Spectral gap of a quantum graph with 14 vertices and 18 wires

The wires are AB, AK, BI, CE, CF, DH, EF, GI, IM of length 1; AC, BL, CD, DG, EH, FG, GJ, HK, KN of length 2. The Hamiltonian is −d²/dx², with ψ continuous and outgoing slopes that add up to zero at each vertex, so λ₁ = 0. Bound the gap λ₂. How far does it rise when two vertices are merged?

Bounds are rounded outwards (lower ones down, upper ones up). Percentages and ratios come from the printed bounds.

Cutting BL, GJ, IM or KN disconnects the graph, so rearrangement compares it only with an interval of the same length 27 (Nicaise): λ₂ ≥ π²/729 ≥ 0.0135.

From above, take ψ linear on each wire, with A = 3, B = 0, C = 0, D = 0, E = 0, F = −1, G = −4, H = 2, I = −3, J = −7, K = 6, L = −1, M = −4, N = 10.

wire | ℓ | ∫ψ′² | ∫ψ | ∫ψ²
AB | 1 | 9 | 3/2 | 3
AC | 2 | 9/2 | 3 | 6
AK | 1 | 9 | 9/2 | 21
BI | 1 | 9 | −3/2 | 3
BL | 2 | 1/2 | −1 | 2/3
CD | 2 | 0 | 0 | 0
CE | 1 | 0 | 0 | 0
CF | 1 | 1 | −1/2 | 1/3
DG | 2 | 8 | −4 | 32/3
DH | 1 | 4 | 1 | 4/3
EF | 1 | 1 | −1/2 | 1/3
EH | 2 | 2 | 2 | 8/3
FG | 2 | 9/2 | −5 | 14
GI | 1 | 1 | −7/2 | 37/3
GJ | 2 | 9/2 | −11 | 62
HK | 2 | 8 | 8 | 104/3
IM | 1 | 1 | −7/2 | 37/3
KN | 2 | 8 | 16 | 392/3
all | 27 | 75 | 11/2 | 315

With its mean removed, λ₂ ≤ 75/(315 − (11/2)²/27) = 8100/33899 ≤ 0.2390.

On all such functions, ∫ψ′² − 0.21∫ψ² has the diagonal (2.22, 2.22, 2.58, 1.65, 2.22, 2.22, 2.01, 1.65, 2.79, 0.36, 1.65, 0.36, 0.93, 0.36) and the off-diagonals −1.035 for ℓ = 1 and −0.57 for ℓ = 2. Of its pivots 2.22, 1.74, 2.39, 1.51, 1.73, 0.394, 0.382, −11.3, 2.11, 0.275, 1.22, 0.137, 0.269, 0.071, one is negative, so these functions' gap exceeds 0.21. The rest of a general ψ vanishes at the vertices, adds its energy without a cross term, and costs at least π²/4. By Cauchy–Schwarz, 1/λ₂ ≤ 1/0.21 + 4/π², so λ₂ ≥ 0.1935. Dividing the wires into equal elements, the same two arguments give:

length | nodes | lower | upper | width/upper | time
1 | 23 | 0.2199 | 0.2250 | 2.3% | 2 ms
1/2 | 50 | 0.2206 | 0.2219 | 0.59% | 3 ms
1/4 | 104 | 0.22078 | 0.22110 | 0.14% | 7 ms
1/8 | 212 | 0.220827 | 0.220905 | 0.035% | 30 ms

On a wire of length ℓ, a solution of energy k² is fixed by its end values, which allows an exact count. The number of levels below k² is Σ⌊kℓ/π⌋ plus the number of negative Gaussian pivots of the vertex matrix with diagonal Σ cot kℓ and off-diagonals −1/sin kℓ.

Here every kℓ is below π, so only the pivots count.

k | pivots, A to N | count
0.46993 | 4.67, 3.62, 4.98, 3.12, 3.59, 0.587, −1.02, 33.8, 4.25, 0.494, 2.31, 0.208, 0.275, 5.4×10⁻⁵ | 1
0.46994 | 4.67, 3.62, 4.98, 3.12, 3.59, 0.586, −1.02, 33.8, 4.25, 0.494, 2.31, 0.208, 0.275, −1.8×10⁻⁵ | 2

The count alone gives 0.2208342 ≤ λ₂ ≤ 0.2208437, and its lower bound is 16 times the first one.

Merging is one constraint, so the new gap lies between λ₂ and λ₃. The same count gives λ₃ ≤ 0.2326, and is repeated for seven of the 91 pairs, starting where the trial ψ differs most.

merged | trial ψ at its vertices | new λ₂ ≥ | new λ₂ ≤ | change of midpoint
J with N | −7, 10 | 0.23256 | 0.23257 | +5.3%
K with M | 6, −4 | 0.23080 | 0.23081 | +4.5%
A with I | 3, −3 | 0.23134 | 0.23135 | +4.8%
B with M | 0, −4 | 0.22883 | 0.22884 | +3.6%
A with E | 3, 0 | 0.22279 | 0.22280 | +0.89%
L with M | −1, −4 | 0.22253 | 0.22254 | +0.77%
D with L | 0, −1 | 0.22084 | 0.22085 | unresolved

Among these, the largest rise is 5.3%, for J with N.